Bounds on the charge gap of furfural in the Pariser–Parr–Pople model

The molecule is C₅H₄O₂, with the SMILES O=Cc1ccco1. Its seven heavy atoms, numbered in that order, have one π orbital each, and the seven bonds are 1–2–…–7 and 3–7. The Hamiltonian is H = −t Σ hᵢⱼ + Σ εᵢnᵢ + U Σ nᵢ↑nᵢ↓ + Σ Vᵢⱼ(nᵢ − zᵢ)(nⱼ − zⱼ), where hᵢⱼ = Σσ (c†ᵢσ cⱼσ + h.c.) hops along a bond. Here t = 2.4 eV and U = 11.26 eV. The site energy εᵢ is −4 eV on oxygen 1, −12 eV on oxygen 7, and 0 elsewhere. The core charge zᵢ is 2 on atom 7, and 1 elsewhere. The geometry is idealized as flat, with bonds of 1.4 Å, regular rings, radial bonds from the rings and 120° angles in the chains; 1–2–3–7 is trans. The last sum has each pair of atoms once. At r Å apart, Vᵢⱼ is Ohno's form U/√(1 + (Ur/14.4)²) rounded to 0.01 eV, which at the shortest distances gives 7.59 eV at 1.40 Å, 5.54 eV at 2.265 Å and 5.25 eV at 2.425 Å.

E(N) is the lowest energy of this finite lattice model with N π electrons and any spin. We bound Δ = E(9) + E(7) − 2E(8), the model's ionization energy less its electron affinity.

Bounds are rounded outwards (lower ones down, upper ones up). Differences and percentages come from the printed numbers.

The Hückel levels are −12.947, −5.373, −3.600, −1.952, 0.643, 2.971 and 4.258 eV, so eight free electrons close a shell below a gap of 2.595 eV. Atom by atom, the frontier orbitals are (0.34, −0.29, −0.57, −0.19, 0.42, 0.52, 0.01) at −1.952 eV and (0.31, −0.59, −0.15, 0.51, 0.01, −0.51, 0.12) at 0.643 eV. The interaction alone is least for occupations such as 1121020, 1121120 and 2121120, with 7, 8 and 9 electrons.

energy | N = 7 | N = 8 | N = 9 | second difference
free electrons | −45.792 | −47.744 | −47.101 | 2.595
least interaction energy | −4.35 | −2.3 | 9.91 | 10.16
best determinant found (upper bounds) | −31.695 | −31.299 | −21.975 | 8.928
Lanczos vector (upper bounds) | −32.363 | −31.994 | −22.475 | 9.150

The Lanczos vectors have spins 1/2, 0 and 1/2. To prove Δ > 0, lower bounds on E(7) and E(9) must add up to more than 2×(−31.994) = −63.988 eV. For each N we minimize ⟨H⟩ over moments for which ⟨A†B⟩ is a positive semidefinite matrix and ⟨A†(Σnᵢ − N)⟩ = 0, and verify the dual solution in interval arithmetic. For N = 7 and 9 every multiplet has a member with total Sᶻ = ½, so that is fixed too. Rung 0 draws A and B from 1, cᵢσ, nᵢ, nᵢ↑nᵢ↓, cᵢ↑cᵢ↓ and the spins Sᵢ, and each later rung adds a family, all together with adjoints, spin-rotated images and i ↔ j.

rung | added | most moments | seconds | E(7) ≥ | E(8) ≥ | E(9) ≥ | Δ ≥ | Δ ≤
0 | – | 294 | 0.4 | −37.033 | −36.394 | −26.359 | 0.596 | 17.950
1 | nᵢ↓cᵢ↑ on the 7 atoms | 420 | 0.7 | −34.889 | −34.281 | −24.851 | 4.248 | 13.724
2 | c†c and cc on all 21 pairs (the D, Q and G conditions) | 2100 | 47 | −32.495 | −32.084 | −22.540 | 8.953 | 9.330
3 | Sᶻᵢcⱼ↑ + S⁻ᵢcⱼ↓ on the 7 bonds | 2392 | 61 | −32.494 | −32.083 | −22.540 | 8.954 | 9.328
4 | nᵢcⱼ↑ on the 7 bonds | 2940 | 80 | −32.481 | −32.068 | −22.531 | 8.976 | 9.298
5 | c†ⱼ↓cᵢ↑cᵢ↓ on the 7 bonds | 3680 | 104 | −32.459 | −32.050 | −22.523 | 9.006 | 9.262

Rung 0 is the first to prove Δ > 0. By the last, eight electrons are favoured over both 7 and 9 for every chemical potential between −31.994 + 32.459 = 0.465 and −22.523 + 31.994 = 9.471 eV. From rung 1 on, the interaction provably widens the free gap of 2.595 eV. Rung 2 shows that the determinants' 8.928 eV is too low. The last brackets on the three energies are 0.096, 0.056 and 0.048 eV wide, which makes that on Δ 0.256 eV wide, or 2.8% of the trial states' |Δ|.

Rung 4 gives these bounds when it is told less about the sector.

rung 4 with | E(7) ≥ | E(8) ≥ | E(9) ≥ | Δ ≥ | Δ ≤
no condition on Sᶻ | −32.581 | −32.068 | −22.619 | 8.788 | 9.298
only ⟨Σnᵢ⟩ = N | −32.584 | −32.070 | −22.624 | 8.780 | 9.302

These are some of the last rung's uncertified moments, with the trial states' in brackets.

moment | N = 7 | N = 8 | N = 9
⟨n₁⟩ | 1.133 (1.135) | 1.450 (1.453) | 1.748 (1.751)
⟨n₂⟩ | 0.733 (0.733) | 0.669 (0.663) | 0.942 (0.939)
⟨n₃⟩ | 0.915 (0.909) | 1.156 (1.157) | 1.111 (1.112)
⟨n₄⟩ | 0.888 (0.887) | 0.963 (0.960) | 1.121 (1.123)
⟨n₅⟩ | 0.959 (0.963) | 1.064 (1.065) | 1.091 (1.088)
⟨n₆⟩ | 0.783 (0.775) | 1.058 (1.058) | 1.248 (1.246)
⟨n₇⟩ | 1.589 (1.597) | 1.639 (1.644) | 1.739 (1.741)
Σ⟨nᵢ↑nᵢ↓⟩ | 1.471 (1.508) | 2.151 (2.172) | 2.772 (2.790)